The Neumann gap of a polyomino of 21 squares

· · · A · · ·
· · · B C D ·
E F G H I J ·
K L M N O P Q
· · R · S T ·
· · · · · U ·

With ∂ψ/∂n = 0 on the boundary of these 21 unit squares, the continuum −∇² has λ₁ = 0. Bound λ₂. Does the Payne–Weinberger bound for convex regions survive?

Bounds are rounded outwards (lower ones down, upper ones up). Widths come from the printed bounds.

Let m be the mean of ψ on a square. Over adjacent pairs, Σ(m − m′)² ≤ ∫|∇ψ|², and the variance within the squares is at most ∫|∇ψ|²/π². Adding the variances between and within them gives 1/λ₂ ≤ 1/a + 1/π², where a is the gap of the squares' graph Laplacian.

Dropping CI, DJ, EK, FL, GM, IO, JP and ST leaves a tree. Join every pair of squares by its path. By Cauchy–Schwarz, 21/a is at most the largest total length of the paths through one link.

link | smaller side | sizes | each side's summed distances to it | total length
HN | ABCDEFGHIJ | 10, 11 | 17, 23 | 10×11 + 11×17 + 10×23 = 527
NO | OPQSTU | 6, 15 | 9, 35 | 6×15 + 15×9 + 6×35 = 435
OP | PQTU | 4, 17 | 4, 51 | 4×17 + 17×4 + 4×51 = 340
BH | ABCD | 4, 17 | 4, 43 | 4×17 + 17×4 + 4×43 = 308
MN | KLMR | 4, 17 | 4, 42 | 4×17 + 17×4 + 4×42 = 304
GH | EFG | 3, 18 | 3, 45 | 3×18 + 18×3 + 3×45 = 243
PT | TU | 2, 19 | 1, 69 | 2×19 + 19×1 + 2×69 = 195
FG | EF | 2, 19 | 1, 63 | 2×19 + 19×1 + 2×63 = 183
BC | CD | 2, 19 | 1, 61 | 2×19 + 19×1 + 2×61 = 179
LM | KL | 2, 19 | 1, 60 | 2×19 + 19×1 + 2×60 = 177
HI | IJ | 2, 19 | 1, 48 | 2×19 + 19×1 + 2×48 = 153
TU | U | 1, 20 | 0, 88 | 20 + 88 = 108
EF | E | 1, 20 | 0, 82 | 20 + 82 = 102
CD | D | 1, 20 | 0, 80 | 20 + 80 = 100
KL | K | 1, 20 | 0, 79 | 20 + 79 = 99
PQ | Q | 1, 20 | 0, 71 | 20 + 71 = 91
IJ | J | 1, 20 | 0, 67 | 20 + 67 = 87
AB | A | 1, 20 | 0, 63 | 20 + 63 = 83
MR | R | 1, 20 | 0, 62 | 20 + 62 = 82
OS | S | 1, 20 | 0, 58 | 20 + 58 = 78

So a ≥ 21/527 and λ₂ ≥ 0.0396. The full Laplacian has the diagonal (1, 3, 3, 2, 2, 3, 3, 4, 4, 3, 2, 3, 4, 3, 4, 4, 1, 1, 2, 3, 1). With 0.17 taken off it, the pivots are 0.830, 1.63, 2.21, 1.38, 1.83, 2.28, 2.39, 2.57, 2.50, 1.27, 1.12, 0.799, 0.920, −0.562, 10.4, 3.95, 0.577, 0.995, 1.48, 1.22, 0.0086. Only N's is negative, so a > 0.17 and λ₂ ≥ 0.167. From above, try a bilinear ψ with these corner values:

  ·   ·   ·  −4  −4   ·   ·   ·
  ·   ·   ·  −3  −4  −7  −8   ·
 21  19  13   2  −3  −7  −9   ·
 21  19  13   5  −3  −9 −12 −14
 21  19  13   8  −6 −11 −13 −13
  ·   ·  11  12 −11 −13 −14   ·
  ·   ·   ·   ·   · −15 −15   ·

Summed from A to U, ∫|∇ψ|² = (4 + 124 + 76 + 16 + 24 + 216 + 564 + 276 + 160 + 76 + 24 + 216 + 276 + 762 + 220 + 52 + 10 + 66 + 156 + 28 + 16)/6 = 1681/3, ∫ψ² = (508 + 202 + 1030 + 2170 + 14412 + 9324 + 2730 + 138 + 1168 + 3118 + 14412 + 9324 + 3558 + 408 + 2002 + 4582 + 6088 + 4380 + 3858 + 5866 + 7318)/36 = 24149/9 and ∫ψ = 0. Without its mean, ψ gives λ₂ ≤ 0.209. On triangles of diameter h, Crouzeix–Raviart elements with Liu's correction, and conforming linear ones, give these lower and upper bounds:

h | edges | lower | upper | width/upper | time
1 | 140 | 0.178 | 0.211 | 16% | 10 ms
1/2 | 532 | 0.187 | 0.200 | 6.5% | 20 ms
1/4 | 2072 | 0.1908 | 0.1957 | 2.5% | 50 ms
1/8 | 8176 | 0.1922 | 0.1942 | 1.0% | 0.3 s (also bounding λ₃ to λ₆)

The farthest corners are 7 apart across and 2 in height. For a convex region, Payne and Weinberger would give λ₂ ≥ π²/53 = 0.186. Here it happens to hold, since λ₂ ≥ 0.1922.